Weighted cluster bounds for the Kondo lattice model on the diamond lattice at n = 5/6

Spin-½ electrons move on an infinite three-dimensional lattice with sites A and B in each cell. Each site i also has a localized spin ½, labelled i′. Each cell's bonds, with the far end's cell offset in brackets, are A–B, B–A(1,0,0), B–A(0,1,0), B–A(0,0,1). Each site has four bonds.

  H = −Σ_bonds t T_ij + Σ_sites J_K S_i·S_i′,

with T_ij = Σ_σ (c†_iσ c_jσ + h.c.), n_i = n_i↑ + n_i↓ and S_i the spin at i. Here t = 1 and J_K = −4. There are n = 5/6 electrons per site, or 5/3 per cell, and e is the ground-state energy per site. How well do clusters of 2 to 6 sites, and stars, bound e from below?

Bounds are rounded outwards (lower ones down, upper ones up), and levels are rounded down unless marked “about”. Unless stated otherwise, gaps and percentages come from the printed numbers.

Single bonds. Sharing each site's terms equally among its bonds writes H as a sum of two-site operators h.
  4 per cell: h = −T_12 − (S_1·S_1′ + S_2·S_2′). With N = 0 to 4 electrons the lowest levels are 0, −1.25, −2.1237, −1.25 and 0.
A bond holds N = 5/3 on average, and the cheapest mixture has N = 1 and 2, with weights 1/3 and 2/3, so e ≥ 2 × [1/3 × (−1.25) + 2/3 × (−2.1237)] ≥ −3.6650.

Stars. Give each site its own terms, with μ = −0.5, and half of each of its bonds. Its neighbours then enter through a single orbital 2, with hopping ½√(Σt²).
  Σt² = 4 × 1², so h = −T_12 − 4 S_1·S_1′ + 0.5 n_1, with lowest levels 0, −0.25 − 0.25√17 ≥ −1.2808, −1.9125, −1 and 1 for N = 0 to 4.
So e ≥ [2 × (−1.9125) − 0.5 × 5/3]/2 ≥ −2.3292.

Upper bounds come from trial states. Uncorrelated sites, filled at random so as to minimize just the on-site terms, have energy −5/6. A Fermi sea among frozen local spins (hardly any net spin) gives e ≤ −1.9215. Separate rods holding 5/8 of the bonds, in matrix-product states of bond dimension 50, give e ≤ −1.6919. A gap is the distance from a lower bound to −1.9215, relative to the energy −5/6 + 1.9215 ≈ 1.0882 gained over the uncorrelated sites.

Anderson's clusters. Averaging a ground state over the lattice's symmetries keeps its energy and gives equivalent terms equal means. All sites are equivalent. So if a cluster operator h has the same total coefficient, for each type of term, as one cell of H − μ Σ n_i, then 2e − (5/3)μ = ⟨h⟩, which is at least the lowest level λ of h over all sectors of particle number and Sᶻ. Each bound has its own best μ, and a cluster's means refer to a mixture of the lowest states of h with the right density. The table gives the lower bound on e when each total is shared equally, and when the shares are optimized. Sites are named by position, so B100 is site B of cell (1,0,0).
row | sites | shape | bonds | largest sector | equal weights | optimized | gap | seconds
(a) | A000 B000 A001 | path | 2 | 56 | −3.1521 | −3.0761 | 106% | <0.1
(b) | A000 B000 A001 A010 | star | 3 | 346 | −2.7512 | −2.6079 | 63% | 0.2
(c) | A000 B000 A001 A010 A100 | star | 4 | 2252 | −2.5148 | −2.3291 | 37% | 1
(d) | B000 A001 B001 A010 B010 A011 | 6-ring | 6 | 15184 | −2.6791 | −2.6791 | 70% | 20
With equal weights (d) loses to some smaller cluster. Optimized, (c) with 5 sites beats every equal-weight row.

Number the sites as listed, from 1. Row (a) has bonds 12 23. Its optimized weights, at μ = −0.87, round to
  h = −4(T_12 + T_23)/2 − 1.73(S_1·S_1′ + S_3·S_3′)/2 − 6.27 S_2·S_2′ + 0.38(n_1 + n_3)/2 + 1.36 n_2.
With 0, 1, 2, … electrons the lowest levels are about 0.00, −2.95, −4.700, −4.704, −4.31, −1.28, 3.48. The proved minimum gives e ≥ [−4.7045 − 0.87 × 5/3]/2 ≥ −3.0773. A separate certificate, not shown, has less rounded coefficients, and its own minimum over all particle numbers gives −3.0761.

Row (b) has bonds 12 23 24. Its optimized weights, at μ = −0.56, round to
  h = −4(T_12 + T_23 + T_24)/3 − 8 S_2·S_2′ + 1.12 n_2.
The levels are about 0.00, −2.79, −4.282, −4.282, −4.282, −4.282, −4.282, −2.11, 2.24. The proved minimum gives e ≥ [−4.2825 − 0.56 × 5/3]/2 ≥ −2.6080. Keeping more decimals of the minimum gives −2.6079.

Row (c) has bonds 12 23 24 25. In its certificate, at μ = −0.52, h is the sum over rows of the coefficient times the average of the operators.
operators | equal share | mean at equal shares (uncertified) | optimized coefficient, rounded
S_i·S_i′, total −8:
  S_1·S_1′, S_3·S_3′, S_4·S_4′, S_5·S_5′ | 4/5 | 0.16 | 0
  S_2·S_2′ | 1/5 | 0.07 | −8
n_i, total 1.04:
  n_1, n_3, n_4, n_5 | 4/5 | 0.80 | 0
  n_2 | 1/5 | 0.97 | 1.04
The terms that leave no choice add −4(T_12 + T_23 + T_24 + T_25)/4.
The levels are about 0.00, −2.54, −3.791, −3.791, −3.791, −3.791, −3.791, −3.791, −3.791, −1.95, 2.08. The proved minimum gives e ≥ [−3.7914 − 0.52 × 5/3]/2 ≥ −2.3291. Equal weights let ⟨n_2⟩ exceed ⟨n_1⟩ by 0.17, and the optimum brings both to about 0.83.

Reweighting (c) gains 0.1857, or 31% of its gap at equal weights. By the unrounded bounds of separate runs, reweighting only S_i·S_i′ gives 77% of that gain and only n_i gives 10%.

The gap 0.4076 of (c) splits among the terms of H by the difference of their uncertified means:
term | coefficient per site | mean in the bound | in the best trial state | part of the gap
T_ij | −2 | 0.8939 | 0.7590 | 0.270
S_i·S_i′ | −4 | 0.1353 | 0.1009 | 0.138

Result: −2.3291 ≤ e ≤ −1.9215, a gap of 37%. The lower bound comes from row (c), as worked above.